Cutting a 12-site piece of the triangular lattice into fragments: lower bounds in the attractive Hubbard model

The sites, with one orbital each, lie on a triangular grid:

   1
 2   3   4   5   6
       7   8   9
        10  11
          12

The 21 nearest-neighbour bonds are 1–2–3–4–5–6, 7–8–9, 10–11–12, 1–3, 3–7, 4–7, 4–8, 5–8, 5–9, 6–9, 7–10, 8–10, 8–11, 9–11 and 10–12. The Hamiltonian is H = −t Σ hᵢⱼ + U Σ nᵢ↑nᵢ↓, where hᵢⱼ = Σσ (c†ᵢσ cⱼσ + h.c.) hops along a bond. Here t = 1 and U = −4, so energies are in units of t.

We bound E₀, the lowest energy of this finite lattice model with six electrons, using interacting pieces of at most four sites.

Bounds are rounded outwards (lower ones down, upper ones up, after a tiny safety margin that can shift even round values). Gaps and percentages come from the printed numbers.

From above, the best determinant found gives −20.023 and a Lanczos vector of spin 0 over 48,400 determinants gives E₀ ≤ −21.302, with a hopping energy of −14.8. For a lower bound, put xᵢ = nᵢ − 1 and qᵢ = xᵢ²/2. Since Σxᵢ = −6, the on-site terms equal −4Σqᵢ + 12, and any multiple μ(Σxᵢ + 6) can be subtracted. If H is cut into pieces, E₀ is at least the sum of their lowest eigenvalues, each taken over all electron numbers N and spins S (Anderson's bound).

Start with the triangles. Each term is shared equally among those of the 10 pieces that contain it. Here μ = −1.8, which leaves a constant of 22.8. Like pieces share a row.

piece | how many | N, S | energy ≥
−(h₁₂ + h₁₃ + h₂₃) − 4(q₁ + q₂) − 2q₃ + 1.8(x₁ + x₂) + 0.9x₃ | 1 | 0, 0 | −9.501
−(h₃₄ + h₃₇) − 0.5h₄₇ − 2q₃ − (4/3)(q₄ + q₇) + 0.9x₃ + 0.6(x₄ + x₇) | 1 | 2, 0 | −5.450
−h₄₅ − 0.5(h₄₈ + h₅₈) − (4/3)(q₄ + q₅) − (2/3)q₈ + 0.6(x₄ + x₅) + 0.3x₈ | 3 | 2, 0 | −4.172
−0.5(h₄₇ + h₄₈ + h₇₈) − (4/3)(q₄ + q₇) − (2/3)q₈ + 0.6(x₄ + x₇) + 0.3x₈ | 3 | 2, 0 | −3.598
−(h₅₆ + h₆₉) − 0.5h₅₉ − (4/3)(q₅ + q₉) − 4q₆ + 0.6(x₅ + x₉) + 1.8x₆ | 2 | 2, 0 | −6.645

So E₀ ≥ 22.8 − 9.501 − 5.450 − 3×4.172 − 3×3.598 − 2×6.645 = −28.751. The pieces' ground states disagree: ⟨h₅₉⟩ is 0.89 in {5, 8, 9} but 1.58 in {5, 6, 9} (the symmetry-averaged trial state has 1.02), and ⟨q₃⟩ is 0.323 in {3, 4, 7} but 0.500 in {1, 2, 3} (the trial state has 0.348). Moving a little of a term to the piece where it contributes the higher energy raises the sum.

The next table tunes the shares, then adds a free-electron piece that spans the whole graph (its minimum is −Σ|one-electron levels|), and then lets overlapping pieces trade terms Sᵢ·Sⱼ, xᵢxⱼ and longer hops that cancel in the sum. Each entry has its own tuned μ.

pieces | how many | sites in each | equal | tuned | free piece | trades | gap/hopping energy | seconds
bonds | 21 | 2 | −32.84 | −30.25 | −25.74 | −25.74 | 30% | 1.2
connected triples | 41 | 3 | −30.65 | −27.84 | −24.72 | −23.58 | 15% | 8.6
triangles | 10 | 3 | −28.68 | −27.84 | −24.78 | −24.78 | 24% | 1.6
connected sets of four | 80 | 4 | −28.64 | −25.32 | −23.95 | −22.75 | 9.8% | 64
fused triangles (joined in pairs where they share a bond) | 10 | 3–4 | −26.88 | −25.55 | −24.13 | −23.31 | 14% | 1.1

For the connected sets of four, the three steps remove 45%, 19% and 16% of the equal shares' gap.

Here is a whole certificate on the fused triangles, with the shares from the column “free piece” rounded. Here μ = −1.05, which leaves a constant of 18.3. Two pieces are left with no terms. Copies are images under the symmetries of H. A piece's slack is its mean in the symmetry-averaged trial state less its bound.

piece | copies | N, S | energy ≥ | slack
−1.05h₁₂ − 0.75(h₁₃ + h₂₃) − 4(q₁ + q₂) − 1.7q₃ + x₁ + x₂ + 0.55x₃ | 1 | 2, 0 | −7.523 | 0.204
−0.55(h₃₄ + h₃₇) − 0.35h₄₇ − 0.3(h₄₈ + h₇₈) − 2.3q₃ − 3.3(q₄ + q₇) − 0.3q₈ + 0.1(x₃ + x₄ + x₇) | 1 | 2, 0 | −5.582 | 0.577
−0.25h₄₅ − 0.1(h₄₈ + h₈₉) − 0.15h₅₈ − 0.2h₅₉ − 0.7q₄ − 1.7q₅ − 0.9q₈ − 0.35q₉ + 0.05x₄ + 0.1x₅ | 2 | 2, 0 | −2.219 | 0.266
−0.85h₅₆ − 0.1h₅₈ − 0.2h₅₉ − 0.65h₆₉ − 0.15h₈₉ − 2.15(q₅ + q₉) − 4q₆ + 0.05q₈ + 0.3x₅ + 0.7x₆ − 0.05x₈ + 0.25x₉ | 2 | 4, 0 | −5.624 | 0.230
−0.05h₅₈ − 0.15(h₅₉ + h₈₉ + h₉,₁₁) − 0.1h₈,₁₁ − 0.15q₅ − q₈ − 1.25q₉ − 0.25q₁₁ + 0.05x₉ | 2 | 4, 0 | −1.611 | 0.205
0.05h₁₂ − 0.25(h₁₃ + h₂₃) − 0.45(h₃₄ + h₃₇ + h₅₉ + h₁₀,₁₁) − 0.75(h₄₅ + h₇,₁₀) − 0.65h₄₇ − 0.6(h₄₈ + h₇₈) − 0.15(h₅₆ + h₁₀,₁₂) − 0.7(h₅₈ + h₈,₁₀ + h₉,₁₁) − 0.35(h₆₉ + h₁₁,₁₂) − 0.5(h₈₉ + h₈,₁₁) + 0.05(x₁ + x₂) + 0.4x₃ + 0.9(x₄ + x₇) + 0.65(x₅ + x₁₀) + 0.35(x₆ + x₁₂) + 1.15x₈ + 0.75(x₉ + x₁₁) | 1 | free | −10.607 | 0.834

So E₀ ≥ 18.3 − 7.523 − 5.582 − 2×2.219 − 2×5.624 − 2×1.611 − 10.607 = −24.320. The slacks of all copies add up to 3.017, which is this certificate's gap up to rounding, and 28% of that lies in the free piece. The best entry in the table of all the cuts gives −22.75 ≤ E₀ ≤ −21.302.